Seven quantum particles joined as a network of 13 bonds: bounds from springs

Seven distinguishable particles of mass 1 move in the three-dimensional continuum at zero total momentum. They are bonded along 12, 16, 17, 23, 26, 27, 36, 37, 45, 46, 47, 56, 57, and H = Σpᵢ²/2mᵢ + Σ_bonds v(r), with ħ = 1. Bound the ground-state energy E for v = ln r and v = r⁶.

Bounds are rounded outwards (lower ones down, upper ones up), and the constants in their formulas in the safe direction; error margins can move even an exact value by one in its last digit. Percentages come from the printed numbers.

If the kinetic energy is at least Σap², with each p conjugate to its bond, then E is at least the sum of the lowest levels e(a) of ap² + v. The naive split divides each particle's 1/2m equally among its bonds. Any springs kr²/2 on the bonds give a split that wastes nothing: if their ground state has ⟨r²⟩ = (3/2)D on a bond, then a = kD²/2 and p = Σₗ⟨rₗ·r⟩pₗ/⟨r²⟩ (optimized Hall–Post). In the tables D, a and e are rounded down in turn, and sums count each bond of a row. For k = 1 the normal modes' z = ω² solve (z − 2)(z − 3)(z − 4)(z − 5)²(z − 7) = 0, and are 2, 3, 4, 5, 5, 7, so Σω = ΣD ≈ 12.26.
bonds | naive a | D | a
12, 23 | 1/6 + 1/8 = 7/24 | 0.95949 | 0.46031
16, 17, 36, 37 | 1/6 + 1/10 = 4/15 | 0.94567 | 0.44714
26, 27 | 1/8 + 1/10 = 9/40 | 0.88060 | 0.38772
45 | 1/6 + 1/6 = 1/3 | 0.99999 | 0.49999
46, 47, 56, 57 | 1/6 + 1/10 = 4/15 | 0.95031 | 0.45154

For v = ln r, scaling gives e(a) ≥ 1.04433 + (ln a)/2. The best springs obey k ∝ 1/D, solved by iteration (0.06 s) and rounded.
bond | naive e | e at k = 1 | tuned k | D | a | e
12 (×2) | 0.4282 | 0.65640 | 0.9 | 0.99973 | 0.44975 | 0.64479
16 (×4) | 0.3834 | 0.64188 | 0.91 | 0.98852 | 0.44461 | 0.63905
26 (×2) | 0.2985 | 0.57059 | 1 | 0.90325 | 0.40793 | 0.59600
45 | 0.4950 | 0.69774 | 0.84 | 1.07211 | 0.48275 | 0.68020
46 (×4) | 0.3834 | 0.64678 | 0.9 | 1.00263 | 0.45237 | 0.64770
Summing over bonds gives E ≥ 5.0156 (naive), 8.30636 (k = 1) and 8.30878 (tuned k). Parabolas α + 0.547 kr²/2 that touch v lie above it, so envelope theory gives Σα + (3/2)Σω ≤ −1.9866 + 17.5715 × √0.547, and E ≤ 11.0092. A Gaussian with variances sD has ⟨H⟩ ≤ 4.3929/s + 6.5 ln s + 4.6577, so E ≤ 8.6110 at s = 0.676. Write it as exp(−ρ²/4s). Any function of this hyperradius ρ sees at most −0.97620∇² + 13 ln ρ − 13.761 in 18 dimensions, the operator that reproduces those terms, so E ≤ 8.5520.
Thus 8.30878 ≤ E ≤ 8.5520. Relative to ⟨T⟩ = 6.5, the three splits fall short by 54%, 3.8% and 3.7%, and the envelope misses by 38%. Tuning the springs closes under 1% of the gap left at k = 1.

For v = r⁶, scaling gives e(a) ≥ 4.33859 a^(3/4). The best springs obey k ∝ D², solved by iteration (0.08 s) and rounded.
bond | naive e | e at k = 1 | tuned k | D | a | e
12 (×2) | 1.721 | 2.4245 | 0.96 | 0.99582 | 0.47599 | 2.4862
16 (×4) | 1.609 | 2.3723 | 0.93 | 0.98265 | 0.44900 | 2.3797
26 (×2) | 1.417 | 2.1317 | 0.84 | 0.93239 | 0.36512 | 2.0378
45 | 1.903 | 2.5797 | 1 | 1.01797 | 0.51813 | 2.6495
46 (×4) | 1.609 | 2.3898 | 0.93 | 0.98334 | 0.44963 | 2.3822
Summing over bonds gives E ≥ 21.051 (naive), 30.7405 (k = 1) and 30.7451 (tuned k). Parabolas α + 3.74 kr²/2 that touch v lie below it, so envelope theory gives Σα + (3/2)Σω ≥ −11.414 + 17.714 × √3.74, and E ≥ 22.843. A Gaussian with variances sD has ⟨H⟩ ≤ 4.4288/s + 1286.3 s³, so E ≤ 32.083 at s = 0.184. Functions of its hyperradius see at most −0.98418∇² + 0.16242 ρ⁶ in 18 dimensions, so E ≤ 31.695.
Thus 30.7451 ≤ E ≤ 31.695. Relative to the best upper bound, the three splits fall short by 34%, 3.0% and 3.0%, and the envelope misses by 28%. Tuning the springs closes under 1% of the gap left at k = 1.